Solvable potentials from below for a Coulomb-plus-linear potential in three dimensions

(a) A particle in three dimensions has H = −∇² + V with V = 2r − 1/r (ħ²/2m = 1). E₀ < E₁ < … are its levels with angular momentum ℓ = 1. Bound the first levels from below, each by its own solvable potential, and enclose the spacing E₁ − E₀.
(b) As in (a), with V = 2r − 10/r.

Bounds are rounded outwards (lower ones down, upper ones up). Percentages and bounds on E₁ − E₀ come from the rounded numbers as printed.

(a) Writing ψ = rYf(r), with Y a spherical harmonic, makes f a radial function in 5 dimensions, with ∇²f = f″ + 4f′/r and weight r⁴.

By the min–max principle, V ≥ V₀ + C everywhere puts each level at least C above the matching level of V₀. The best V₀ can differ for each n.

Level n = 0. The Coulomb potential V₀ = −6/r has levels eₙ = −9/(n + 2)². Since
  r(V − V₀ − 120/19) = 2r² − 120r/19 + 5 = 2(r − 30/19)² + 5/361 ≥ 0
min–max gives E₀ ≥ −9/4 + 120/19 = 309/76.

Level n = 1. The Coulomb potential V₀ = −8/r has levels eₙ = −16/(n + 2)². Since
  r(V − V₀ − 37/5) = 2r² − 37r/5 + 7 = 2(r − 37/20)² + 31/200 ≥ 0
min–max gives E₁ ≥ −16/9 + 37/5 = 253/45.

Level n = 2. The Coulomb potential V₀ = −12/r has levels eₙ = −36/(n + 2)². Since
  r(V − V₀ − 28/3) = 2r² − 28r/3 + 11 = 2(r − 7/3)² + 1/9 ≥ 0
min–max gives E₂ ≥ −9/4 + 28/3 = 85/12.

Upper bounds. The eigenvalues of H on any two-dimensional subspace, its Ritz values, lie above E₀ and E₁ in turn. Take φ = r² e^(−7r/3) and the orthogonal χ = (r − 27/14)φ. Matrix elements are taken as (g, Hh) = ∫(g′h′ + Vgh). Averaging over the normalized φ², ⟨rⁿ⁺¹⟩/⟨rⁿ⟩ = 3(n + 9)/14, so ⟨1/r²⟩ = 7/18, ⟨1/r⟩ = 7/12, ⟨r⟩ = 27/14, ⟨r²⟩ = 405/98 and ⟨r³⟩ = 13365/1372. Then
  (φ, Hφ) = ⟨2r + 49/9 − 31/(3r) + 4/r²⟩ = 27/7 + 49/9 − 217/36 + 14/9 = 1217/252
  (φ, Hχ) = ⟨2r² + 100r/63 − 139/6 + 363/(14r) − 54/(7r²)⟩ = 405/49 + 150/49 − 139/6 + 121/8 − 3 = 335/1176
  (χ, Hχ) = ⟨2r³ − 143r²/63 − 2799r/98 + 2187/28 − 12069/(196r) + 729/(49r²)⟩ = 13365/686 − 6435/686 − 75573/1372 + 2187/28 − 4023/112 + 81/14 = 16425/5488
  ‖χ‖² = ⟨r² − 27r/7 + 729/196⟩ = 405/98 − 729/98 + 729/196 = 81/196
The Ritz values solve (E − 1217/252)(E − 1825/252) = 112225/571536, so E₀ ≤ 169/28 − √((76/63)² + 112225/571536) < 4.76 and E₁ ≤ 169/28 + √((76/63)² + 112225/571536) < 7.33.

So 4.06 ≤ E₀ ≤ 4.76 and 5.62 ≤ E₁ ≤ 7.33, which gives 0.86 ≤ E₁ − E₀ ≤ 3.27. Numerically (not certified) the levels are 4.667, 7.224 and 9.402, so the lower bounds 4.06, 5.62 and 7.08 miss by 24%, 63% and 91% of the first spacing.

(b) Level n = 0. The Coulomb potential V₀ = −11/r has levels eₙ = −121/(4(n + 2)²). Since
  r(V − V₀ − 14/5) = 2r² − 14r/5 + 1 = 2(r − 7/10)² + 1/50 ≥ 0
min–max gives E₀ ≥ −121/16 + 14/5 = −381/80.

Level n = 1. The Coulomb potential V₀ = −14/r has levels eₙ = −49/(n + 2)². Since
  r(V − V₀ − 45/8) = 2r² − 45r/8 + 4 = 2(r − 45/32)² + 23/512 ≥ 0
min–max gives E₁ ≥ −49/9 + 45/8 = 13/72.

Level n = 2. The Coulomb potential V₀ = −16/r has levels eₙ = −64/(n + 2)². Since
  r(V − V₀ − 48/7) = 2r² − 48r/7 + 6 = 2(r − 12/7)² + 6/49 ≥ 0
min–max gives E₂ ≥ −4 + 48/7 = 20/7.

Upper bounds. Take φ = √r·e^(−5r/2) and the orthogonal χ = (r − 6/5)φ. Averaging over the normalized φ², ⟨rⁿ⁺¹⟩/⟨rⁿ⟩ = (n + 6)/5, so ⟨1/r²⟩ = 5/4, ⟨1/r⟩ = 1, ⟨r⟩ = 6/5, ⟨r²⟩ = 42/25 and ⟨r³⟩ = 336/125. Then
  (φ, Hφ) = ⟨2r + 25/4 − 25/(2r) + 1/(4r²)⟩ = 12/5 + 25/4 − 25/2 + 5/16 = −283/80
  (φ, Hχ) = ⟨2r² + 77r/20 − 45/2 + 63/(4r) − 3/(10r²)⟩ = 84/25 + 231/50 − 45/2 + 63/4 − 3/8 = 171/200
  (χ, Hχ) = ⟨2r³ + 29r²/20 − 1481r/50 + 189/4 − 99/(5r) + 9/(25r²)⟩ = 672/125 + 609/250 − 4443/125 + 189/4 − 99/5 + 9/20 = 21/125
  ‖χ‖² = ⟨r² − 12r/5 + 36/25⟩ = 42/25 − 72/25 + 36/25 = 6/25
The Ritz values solve (E + 283/80)(E − 7/10) = 9747/3200, so E₀ ≤ −227/160 − √((339/160)² + 9747/3200) < −4.16 and E₁ ≤ −227/160 + √((339/160)² + 9747/3200) < 1.33.

So −4.77 ≤ E₀ ≤ −4.16 and 0.18 ≤ E₁ ≤ 1.33, which gives 4.34 ≤ E₁ − E₀ ≤ 6.10. Numerically (not certified) the levels are −4.392, 1.254 and 4.677, so the lower bounds −4.77, 0.18 and 2.85 miss by 6.7%, 19% and 32% of the first spacing.